Consistent marginals for the spin-(3/2, ½) XXZ two-leg ladder with single-ion anisotropy and biquadratic exchange

Each cell n ∈ ℤ has spins aₙ and bₙ of lengths 3/2 and ½ (ħ = 1), and

H = Σₙ [aˣₙaˣₙ₊₁ + aʸₙaʸₙ₊₁ + bˣₙbˣₙ₊₁ + bʸₙbʸₙ₊₁ + 3 (aᶻₙaᶻₙ₊₁ + bᶻₙbᶻₙ₊₁) + 0.25 (aˣₙbˣₙ + aʸₙbʸₙ) + 0.75 aᶻₙbᶻₙ + (aᶻₙ)² − 0.1 (aₙ·aₙ₊₁)²].

Bound the ground-state energy per cell, e, by requiring a cluster's density matrix to look translation invariant.

Gaps and percentages come from the printed, rounded numbers, unless stated otherwise.

On the consecutive sites b₁, a₂, b₂, a₃, b₃, a₄ (written b₁…a₄), sharing each term equally among its copies gives

K = (1/2) (aˣ₂aˣ₃ + aʸ₂aʸ₃ + aˣ₃aˣ₄ + aʸ₃aʸ₄ + bˣ₁bˣ₂ + bʸ₁bʸ₂ + bˣ₂bˣ₃ + bʸ₂bʸ₃) + (3/2) (aᶻ₂aᶻ₃ + aᶻ₃aᶻ₄ + bᶻ₁bᶻ₂ + bᶻ₂bᶻ₃) + (1/8) (aˣ₂bˣ₂ + aʸ₂bʸ₂ + aˣ₃bˣ₃ + aʸ₃bʸ₃) + (3/8) (aᶻ₂bᶻ₂ + aᶻ₃bᶻ₃) + (1/3) [(aᶻ₂)² + (aᶻ₃)² + (aᶻ₄)²] − (1/20) [(a₂·a₃)² + (a₃·a₄)²],

whose translates add up to H. The lowest sectors of K begin at −5.377 for total Sᶻ = 0 (92 states), −6.392 for ±1 (84) and −7.053 for ±2 (63). So e ≥ −7.053 (bounds are verified and rounded outwards). Averaged over translations, the true state has the same reduced density matrix (marginal) on b₁…a₃ and b₂…a₄, and minimizing ⟨K⟩ under that condition raises the bound to −6.906. To see what matters, each row below requires one more operator to have the same mean on all its copies in the cluster. Each was picked for its gain and simplicity, from up to 13 tried at that step.

operator | copies' means in the previous optimal density matrix | e ≥ | part of the full gain so far | lost if only this row is dropped (from unrounded values)
(aᶻₙ)² | 2.15, 2.06, 2.15 | −6.949 | 71% | 6%
bᶻₙaᶻₙ₊₁ | 0.671, 0.639, 0.692 | −6.915 | 94% | 4%
aᶻₙbᶻₙ | −0.686, −0.681 | −6.913 | 95% | 2%
bᶻₙ(aᶻₙ₊₁)³ | 1.509, 1.512, 1.509 | −6.910 | 97% | 2%
bˣₙaˣₙ₊₁ + bʸₙaʸₙ₊₁ | 0.037, 0.014, 0.039 | −6.908 | 99% | 1%

The multipliers of these conditions add terms that cancel between translates. Rounded, they give the certificate

K′ = 0.5 (aˣ₂aˣ₃ + aʸ₂aʸ₃) + 0.5 (aˣ₃aˣ₄ + aʸ₃aʸ₄) + 0.5 (bˣ₁bˣ₂ + bʸ₁bʸ₂) + 0.5 (bˣ₂bˣ₃ + bʸ₂bʸ₃) + 1.5 aᶻ₂aᶻ₃ + 1.5 aᶻ₃aᶻ₄ + 1.5 bᶻ₁bᶻ₂ + 1.5 bᶻ₂bᶻ₃ + 0.125 (aˣ₂bˣ₂ + aʸ₂bʸ₂) + 0.125 (aˣ₃bˣ₃ + aʸ₃bʸ₃) − 0.72 aᶻ₂bᶻ₂ + 1.47 aᶻ₃bᶻ₃ + 0.9 (aᶻ₂)² − 0.72 (aᶻ₃)² + 0.82 (aᶻ₄)² − 0.05 (a₂·a₃)² − 0.05 (a₃·a₄)² + 1.62 bᶻ₁aᶻ₂ − 5.5 bᶻ₂aᶻ₃ + 3.88 bᶻ₃aᶻ₄ − 0.52 bᶻ₁(aᶻ₂)³ + 1.42 bᶻ₂(aᶻ₃)³ − 0.9 bᶻ₃(aᶻ₄)³ + 0.02 (bˣ₁aˣ₂ + bʸ₁aʸ₂) − 0.08 (bˣ₂aˣ₃ + bʸ₂aʸ₃) + 0.06 (bˣ₃aˣ₄ + bʸ₃aʸ₄).

The lowest sectors of K′ begin at −6.901 for total Sᶻ = 0, −6.906 for ±1 and −6.9082 for ±2. So e ≥ −6.909. The last row's −6.908 uses the multipliers before rounding, and the full −6.906 uses all the conditions, in separate certificates.

Matrix-product states of bond dimension χ give e ≤ −6.824 (χ = 2), −6.881 (χ = 4) and −6.889 (χ = 8 to 32). The best product state found has −6.544, so the correlation energy is about 0.345. The table's three lower bounds impose no condition, equal means for the terms of H, and equal marginals. The gap from the third to −6.889 is given relative to the correlation energy.

best cluster tried of each length | states | no condition | terms of H | marginals | gap | time
a₁…b₂ | 64 | −7.994 | −7.994 | −7.994 | 320% | 0.4 s
a₁…a₃ | 256 | −7.173 | −7.065 | −7.062 | 50% | 0.2 s
b₁…a₄ | 512 | −7.053 | −6.931 | −6.906 | 4.9% | 0.6 s
b₁…b₄ | 1024 | −7.047 | −6.913 | −6.905 | 4.6% | 4 s

Hence −6.905 ≤ e ≤ −6.889. The lower bound comes from the marginals on b₁…b₄, by a separate certificate that is not printed. On b₁…b₄, operators outside H close 33% of the gap left at −6.913.

uncertified mean (a selection) | optimum on 6 spins | on 7 | trial state
aˣₙaˣₙ₊₁ + aʸₙaʸₙ₊₁ | −0.529 | −0.526 | −0.478
bˣₙbˣₙ₊₁ + bʸₙbʸₙ₊₁ | −0.103 | −0.102 | −0.093
aᶻₙaᶻₙ₊₁ | −2.105 | −2.106 | −2.126
bᶻₙbᶻₙ₊₁ | −0.240 | −0.240 | −0.241
aˣₙbˣₙ + aʸₙbʸₙ | −0.039 | −0.037 | −0.036
aᶻₙbᶻₙ | −0.687 | −0.688 | −0.698
(aᶻₙ)² | 2.135 | 2.136 | 2.152
(aₙ·aₙ₊₁)² | 8.488 | 8.481 | 8.378

The optimum has entropy 1.47 bits on b₁…a₄ but 1.57 on b₁…a₃, a drop that no translation-invariant state can have. On b₁…b₄ the drop is 0.24 bits.

With coefficient g on O = (aₙ·aₙ₊₁)², equal marginals within b₁…a₄ and freshly optimized trial states with χ ≤ 16 give:

g | e ≥ | e ≤ | product state | gap | ⟨O⟩ at the optimum | in the trial state
−0.05 | −6.484 | −6.472 | −6.178 | 4.1% | 8.376 | 8.291
−0.1 | −6.906 | −6.889 | −6.544 | 4.9% | 8.488 | 8.378
−0.15 | −7.333 | −7.310 | −6.909 | 5.7% | 8.591 | 8.455
−0.2 | −7.765 | −7.735 | −7.275 | 6.5% | 8.688 | 8.525
−0.3 | −8.643 | −8.593 | −8.006 | 8.5% | 8.867 | 8.644